Consistent marginals for the spin-½ XX bond-alternating chain with a staggered field along z and off-diagonal exchange

Each cell n ∈ ℤ has spins aₙ and bₙ of length ½ (ħ = 1), and

H = Σₙ [aˣₙbˣₙ + aʸₙbʸₙ + 0.5 (bˣₙaˣₙ₊₁ + bʸₙaʸₙ₊₁) + 0.25 aᶻₙ − 0.25 bᶻₙ + aᶻₙbˣₙ + aˣₙbᶻₙ].

Bound the ground-state energy per cell, e, by requiring a cluster's density matrix to look translation invariant.

Gaps and percentages come from the printed, rounded numbers, unless stated otherwise.

On the consecutive sites a₁, b₁, a₂, sharing each term equally among its copies gives

K = aˣ₁bˣ₁ + aʸ₁bʸ₁ + (1/2) (bˣ₁aˣ₂ + bʸ₁aʸ₂) + (1/8) (aᶻ₁ + aᶻ₂) − (1/4) bᶻ₁ + aᶻ₁bˣ₁ + aˣ₁bᶻ₁,

whose translates add up to H. The lowest of the 8 levels of K is −0.692235. So e ≥ −0.69224 (bounds are verified and rounded outwards). Averaged over translations, the true state has the same reduced density matrix (marginal) on a₁ and a₂, and minimizing ⟨K⟩ under that condition raises the bound to −0.68999. To see what matters, each row below requires one more operator to have the same mean on all its copies in the cluster. Each was picked for its gain and simplicity, from up to 13 tried at that step.

operator | copies' means in the previous optimal density matrix | e ≥ | part of the full gain so far
aᶻₙ | −0.298, −0.353 | −0.69114 | 49%
aˣₙ | −0.284, −0.320 | −0.68999 | 100%

The multipliers of these conditions add terms that cancel between translates. Rounded, they give the certificate

K′ = aˣ₁bˣ₁ + aʸ₁bʸ₁ + 0.5 (bˣ₁aˣ₂ + bʸ₁aʸ₂) + 0.2 aᶻ₁ + 0.05 aᶻ₂ − 0.25 bᶻ₁ + aᶻ₁bˣ₁ + aˣ₁bᶻ₁ + 0.05 aˣ₁ − 0.05 aˣ₂.

The lowest of the 8 levels of K′ is −0.690052. So e ≥ −0.69006. The last row's −0.68999 uses the multipliers before rounding, in a separate certificate.

On a₁…b₂, equal shares give −0.6864, and equal marginals on a₁b₁ and a₂b₂ give −0.6700.

operator | copies' means in the previous optimal density matrix | e ≥ | part of the full gain so far | lost if only this row is dropped (from unrounded values)
aᶻₙ | −0.35, −0.24 | −0.6821 | 26% | 45%
bᶻₙ | 0.25, 0.34 | −0.6784 | 49% | 69%
aᶻₙbˣₙ | −0.061, −0.086 | −0.6769 | 58% | 0.9%
aˣₙ | −0.380, −0.320 | −0.6738 | 77% | 42%
bˣₙ | 0.313, 0.346 | −0.6700 | 100% | 23%

Rounded, the multipliers of these conditions give

K″ = 0.5 (aˣ₁bˣ₁ + aʸ₁bʸ₁) + 0.5 (aˣ₂bˣ₂ + aʸ₂bʸ₂) + 0.5 (bˣ₁aˣ₂ + bʸ₁aʸ₂) − 0.1 aᶻ₁ + 0.35 aᶻ₂ − 0.35 bᶻ₁ + 0.1 bᶻ₂ + 0.5 (aᶻ₁bˣ₁ + aˣ₁bᶻ₁) + 0.5 (aᶻ₂bˣ₂ + aˣ₂bᶻ₂) − 0.05 aᶻ₁bˣ₁ + 0.05 aᶻ₂bˣ₂ − 0.2 aˣ₁ + 0.2 aˣ₂ − 0.2 bˣ₁ + 0.2 bˣ₂.

The lowest of the 16 levels of K″ is −0.67082. So e ≥ −0.6709. The last row's −0.6700 uses the multipliers before rounding, in a separate certificate.

Matrix-product states of bond dimension χ give e ≤ −0.66398 (χ = 2), −0.664301 (χ = 4) and −0.664302 (χ = 8 to 32). The best product state found has −0.630151, so the correlation energy is about 0.034151. The table's three lower bounds impose no condition, equal means for the terms of H, and equal marginals. The gap from the third to −0.664302 is given relative to the correlation energy.

best cluster tried of each length | states | no condition | terms of H | marginals | gap | time
a₁b₁a₂ | 8 | −0.69224 | −0.69114 | −0.68999 | 75% | 0.2 s
a₁…b₂ | 16 | −0.6864 | −0.6784 | −0.6700 | 17% | 0.01 s
a₁…a₃ | 32 | −0.680 | −0.6705 | −0.66514 | 2.5% | 0.02 s
a₁…b₃ | 64 | −0.6762 | −0.6674 | −0.66478 | 1.4% | 0.04 s
a₁…a₄ | 128 | −0.675 | −0.6664 | −0.664370 | 0.20% | 0.2 s
a₁…b₄ | 256 | −0.6725 | −0.66525 | −0.664359 | 0.17% | 3 s

Hence −0.664359 ≤ e ≤ −0.664302. The lower bound comes from the marginals on a₁…b₄, by a separate certificate that is not printed. On a₁…b₄, operators outside H close 94% of the gap left at −0.66525.

uncertified mean | optimum on 3 spins | on 8 | trial state
aˣₙbˣₙ + aʸₙbʸₙ | −0.279 | −0.262 | −0.262
bˣₙaˣₙ₊₁ + bʸₙaʸₙ₊₁ | −0.279 | −0.205 | −0.205
aᶻₙ | −0.318 | −0.292 | −0.292
bᶻₙ | 0.255 | 0.292 | 0.292
aᶻₙbˣₙ + aˣₙbᶻₙ | −0.128 | −0.154 | −0.154
aˣₙ | −0.303 | −0.351 | −0.351

The optimum has entropy under 0.01 bits on a₁b₁a₂ but 0.33 on a₁, a drop that no translation-invariant state can have. On a₁…b₄ the drop is 0.20 bits.

With coefficient g on O = aᶻₙbˣₙ + aˣₙbᶻₙ, equal marginals within a₁…a₄ and freshly optimized trial states with χ ≤ 16 give:

g | e ≥ | e ≤ | product state | gap | ⟨O⟩ at the optimum | in the trial state
0.25 | −0.59785 | −0.59708 | −0.46180 | 0.57% | −0.031 | −0.032
0.5 | −0.60995 | −0.60948 | −0.51465 | 0.50% | −0.067 | −0.068
1 | −0.664370 | −0.664302 | −0.630151 | 0.20% | −0.154 | −0.154
1.5 | −0.765070 | −0.765067 | −0.750696 | 0.021% | −0.250 | −0.250
2 | −0.914649 | −0.914646 | −0.873164 | 0.0072% | −0.346 | −0.346